Frustrating spins 3/2 on a polyhedron of 6 triangles and 2 quadrilaterals

All 7 sites have spin s = 3/2. H = Σ J Sᵢ·Sⱼ over 13 bonds:
J = 1 on 1–5, 1–6, 2–3, 2–4, 3–7, 4–7, 5–7, 6–7
J = x on 1–2, 3–4, 3–6, 4–5, 5–6
As x rises from 0, bound the first point x* at which the ground state's total spin changes.

Bounds are rounded outwards (lower ones down, upper ones up), and the intercepts and slopes of the states' lines are rounded up. Percentages come from the printed bounds.

Write H = A + xB. For x ≤ 0, Lieb–Mattis applies to the sublattices {1,2,7} and {3,4,5,6}, of spins 3×3/2 = 9/2 and 4×3/2 = 6, so S = 3/2. Let E be the lowest energy with S = 3/2, and F that of the other 10 sectors. Certified diagonalization (0.1 s) gives, at x = 0:
S | multiplets | energy ≥ | slope ⟨B⟩ ≤
1/2 | 210 | −19.962 | 6.100
3/2 | 364 | −21.986 | 10.061
5/2 | 426 | −20.362 | 10.355
7/2 | 400 | −18.155 | 10.511
9/2 | 315 | −15.336 | 10.728
The 6 sectors left out have energy ≥ −11.914.

Split B into solvable pieces, with S(…) summing spins:
  S(3,5)·S(4,6) ≥ −3×(3 + 1) = −12
  S₁·S₂ ≥ −(3/2)×(3/2 + 1) = −3.75
So B ≥ −12 − 3.75 = −15.75. By Weyl, F ≥ −20.362 − 15.75x while E's state at x = 0 gives E ≤ −21.985 + 10.061x, so x* ≥ 1.623/25.811 ≥ 0.0628.

E and F are concave, so they lie above their chords and below their states' lines ⟨A⟩ + x⟨B⟩. The spin holds while one of E's lines is under F's chords, and has changed once one of F's lines is under E's chords. A coarse scan first finds the spin changed at x = 0.5, so start there.
x = 0.5: E ≥ −17.794 with line −20.43 + 5.275x, and F ≥ −17.827 (S = 1/2) with line −18.637 + 1.622x.
  −20.43 + 5.275x minus F's chord is −0.068 at 0 and 0.0345 at 0.5, so x* ≥ 0.5×0.068/0.1025 ≥ 0.33.
  −18.637 + 1.622x minus E's chord is 3.349 at 0 and −0.032 at 0.5, so x* ≤ 0.5×3.349/3.381 ≤ 0.50.
x = 0.4: E ≥ −18.411 with line −21.209 + 7x, and F ≥ −18.056 (S = 1/2) with line −19.225 + 2.925x.
  [0, 0.4] is safe: at worst, at 0.4, −18.409 < −18.056.
  −20.43 + 5.275x minus F's chord is −0.264 at 0.4 and 0.0345 at 0.5, so x* ≥ 0.4 + 0.1×0.264/0.2985 ≥ 0.4884.
  −18.637 + 1.622x minus E's chord is 0.4228 at 0.4 and −0.032 at 0.5, so x* ≤ 0.4 + 0.1×0.4228/0.4548 ≤ 0.4930.
x = 0.49: E ≥ −17.8473 with line −20.523 + 5.4609x, and F ≥ −17.8436 (S = 1/2) with line −18.7068 + 1.762x.
  [0.4, 0.49] is safe: at worst, at 0.49, −17.847 < −17.844.
  −20.523 + 5.4609x minus F's chord is −0.003559 at 0.49 and 0.03445 at 0.5, so x* ≥ 0.49 + 0.01×0.003559/0.038009 ≥ 0.4909.
  −18.7068 + 1.762x minus E's chord is 0.00388 at 0.49 and −0.0318 at 0.5, so x* ≤ 0.49 + 0.01×0.00388/0.03568 ≤ 0.4911.

So 0.4909 ≤ x* ≤ 0.4911. The width is 0.041% of the lower end, and Weyl's bound reached 13% of that end. To first order in x, S = 1/2 would cross at (−19.962 + 21.986)/(10.061 − 6.1) ≈ 0.511. Classical spins start to cant near 0.293. Further diagonalization finds a ground state with S = 1/2 at x = 0.493, 0.5, 1, 1.5 and 2; S = 3/2 at x = 3, 5 and 10.